A particle in a polyiamond of 36 triangles

·· ▼A ▲B ·· ·· ·· ·· ·· ·· ·· ·· ··
▼C ▲D ▼E ▲F ·· ▲G ·· ·· ·· ▲H ·· ··
▲I ▼J ▲K ▼L ▲M ▼N ▲O ▼P ▲Q ▼R ▲S ▼T
▼U ▲V ▼W ▲X ▼Y ▲Z ▼a ▲b ▼c ▲d ▼e ··
·· ·· ▲f ▼g ·· ▼h ·· ▼i ·· ▼j ·· ··

These equilateral triangles of side 1 are joined along their common edges. Bound the lowest eigenvalue λ₁ of the continuum −∇² with hard walls. Then enclose the next levels.

Bounds are rounded outwards (lower ones down, upper ones up), and the tabulated levels μ are rounded down. Gaps and ratios come from the printed bounds.

The area is 9√3, so Faber–Krahn gives λ₁ ≥ 1.165. Along the three lattice directions, chord lengths ℓ are at most (6, 5, 4) in M and Y; (6, 4, 4) in X; (6, 5, 3) in L and Z. Each chord costs at least π²/ℓ², |∇ψ|² is 2/3 of the three squared derivatives' sum, and no triangle, listed or not, has a smaller Σ1/ℓ² than the first, so λ₁ ≥ (2π²/3)(1/36 + 1/25 + 1/16) ≥ 0.8571.

Crouzeix–Raviart functions are linear on each triangle and match only at edge midpoints. Their lowest level μ obeys μu = 16u − 4s, where s sums u over the other edges of an edge's two triangles. By Collatz–Wielandt, the largest s/u for any positive u on the 41 inner edges bounds μ from below:

edge | u | s | s/u ≤
AB | 6 | 20 | 3.334
BE | 20 | 6 + 33 + 31 = 70 | 3.500
CD | 22 | 33 + 44 = 77 | 3.500
DE | 33 | 20 + 22 + 44 + 31 = 117 | 3.546
DJ | 44 | 22 + 33 + 35 + 65 = 155 | 3.523
EF | 31 | 20 + 33 + 56 = 109 | 3.517
FL | 56 | 31 + 79 + 88 = 198 | 3.536
GN | 44 | 84 + 71 = 155 | 3.523
HR | 16 | 34 + 22 = 56 | 3.500
IJ | 35 | 44 + 15 + 65 = 124 | 3.543
IU | 15 | 35 + 17 = 52 | 3.467
JK | 65 | 44 + 35 + 79 + 73 = 231 | 3.554
KL | 79 | 56 + 65 + 73 + 88 = 282 | 3.570
KW | 73 | 65 + 79 + 45 + 70 = 259 | 3.548
LM | 88 | 56 + 79 + 84 + 95 = 314 | 3.569
MN | 84 | 44 + 88 + 95 + 71 = 298 | 3.548
MY | 95 | 88 + 84 + 83 + 84 = 339 | 3.569
NO | 71 | 44 + 84 + 51 + 74 = 253 | 3.564
OP | 51 | 71 + 74 + 37 = 182 | 3.569
Oa | 74 | 71 + 51 + 76 + 66 = 264 | 3.568
PQ | 37 | 51 + 34 + 45 = 130 | 3.514
QR | 34 | 16 + 37 + 45 + 22 = 120 | 3.530
Qc | 45 | 37 + 34 + 51 + 37 = 159 | 3.534
RS | 22 | 16 + 34 + 11 + 15 = 76 | 3.455
ST | 11 | 22 + 15 = 37 | 3.364
Se | 15 | 22 + 11 + 20 = 53 | 3.534
UV | 17 | 15 + 45 = 60 | 3.530
VW | 45 | 73 + 17 + 70 = 160 | 3.556
WX | 70 | 73 + 45 + 83 + 47 = 248 | 3.543
XY | 83 | 95 + 70 + 47 + 84 = 296 | 3.567
Xg | 47 | 70 + 83 + 14 = 167 | 3.554
YZ | 84 | 95 + 83 + 76 + 45 = 299 | 3.560
Za | 76 | 74 + 84 + 45 + 66 = 269 | 3.540
Zh | 45 | 84 + 76 = 160 | 3.556
ab | 66 | 74 + 76 + 51 + 33 = 234 | 3.546
bc | 51 | 45 + 66 + 33 + 37 = 181 | 3.550
bi | 33 | 66 + 51 = 117 | 3.546
cd | 37 | 45 + 51 + 20 + 16 = 132 | 3.568
de | 20 | 15 + 37 + 16 = 68 | 3.400
dj | 16 | 37 + 20 = 57 | 3.563
fg | 14 | 47 | 3.358

So μ ≥ 16 − 4×282/79 = 136/79, from KL. Liu's bound 1/λ₁ ≤ 1/μ + (0.1893h)² allows for what such functions miss on triangles of side h. With h = 1 it gives λ₁ ≥ 1.621. From above, take a continuous piecewise linear ψ with these values on the lattice with h = 1/2, where dots lie on the wall:

     ·   ·   ·
       ·   1   ·
 ·   ·   ·   3   ·       ·               ·
   ·   4   8   7   ·   ·   ·           ·   ·
     ·  11  15  12   ·   5   ·   ·   ·   1   ·   ·   ·
   ·   9  17  20  16  13  10   7   5   4   2   1   ·
 ·   6  13  19  20  18  15  12   9   6   4   2   ·
   ·   6  10  14  14  12  10   8   6   4   2   ·
     ·   ·   ·   6   ·   4   ·   3   ·   1   ·
           ·   1   ·   ·   ·   ·   ·   ·   ·
         ·   ·   ·       ·       ·       ·

With Σψ² = 4796 and Σψψ′ = 12031 over neighbouring pairs, λ₁ ≤ 32(14388 − 12031)/(14388 + 12031) ≤ 2.855. On finer meshes, the same two methods give:

h | edges | μ | lower | upper | gap/upper | time
1/2 | 190 | 2.1809 | 2.139 | 2.844 | 25% | 10 ms
1/4 | 812 | 2.3457 | 2.333 | 2.602 | 10% | 20 ms
1/8 | 3352 | 2.414 | 2.410 | 2.518 | 4.3% | 50 ms
1/16 | 13616 | 2.442 | 2.441 | 2.486 | 1.8% | 0.9 s (also bounding λ₂ to λ₉)

The finest mesh also proves λ₂ ≥ ρ = 3.36. For a normalized trial state u of energy Λ < ρ and a field σ with div σ = −Λu, let η² = ∫|σ − ∇u|². Lehmann–Goerisch gives 1/λ₁ ≤ 1/Λ + ρη²/(Λ²(ρ − Λ)).

degree | triangles | η² | lower | upper Λ | gap/upper | time
2 | 144 | 0.084 | 2.22 | 2.522 | 12% | 20 ms
4 | 144 | 0.022 | 2.396 | 2.477 | 3.3% | 20 ms
2 | 344, graded | 0.0112 | 2.431 | 2.4733 | 1.7% | 20 ms
4 | 544, graded | 0.0001014 | 2.46319 | 2.4635786 | 0.016% | 70 ms

With λ₆ ≥ 9.37 and five trial states of degree 4, the matrix form of the same bound gives:

level | Liu, h = 1/16 | lower | upper | upper over λ₁'s
2 | 3.367 | 3.38629 | 3.38656 | 1.37
3 | 4.730 | 4.75364 | 4.75402 | 1.93
4 | 6.551 | 6.5907 | 6.5919 | 2.68
5 | 7.474 | 7.5082 | 7.5095 | 3.05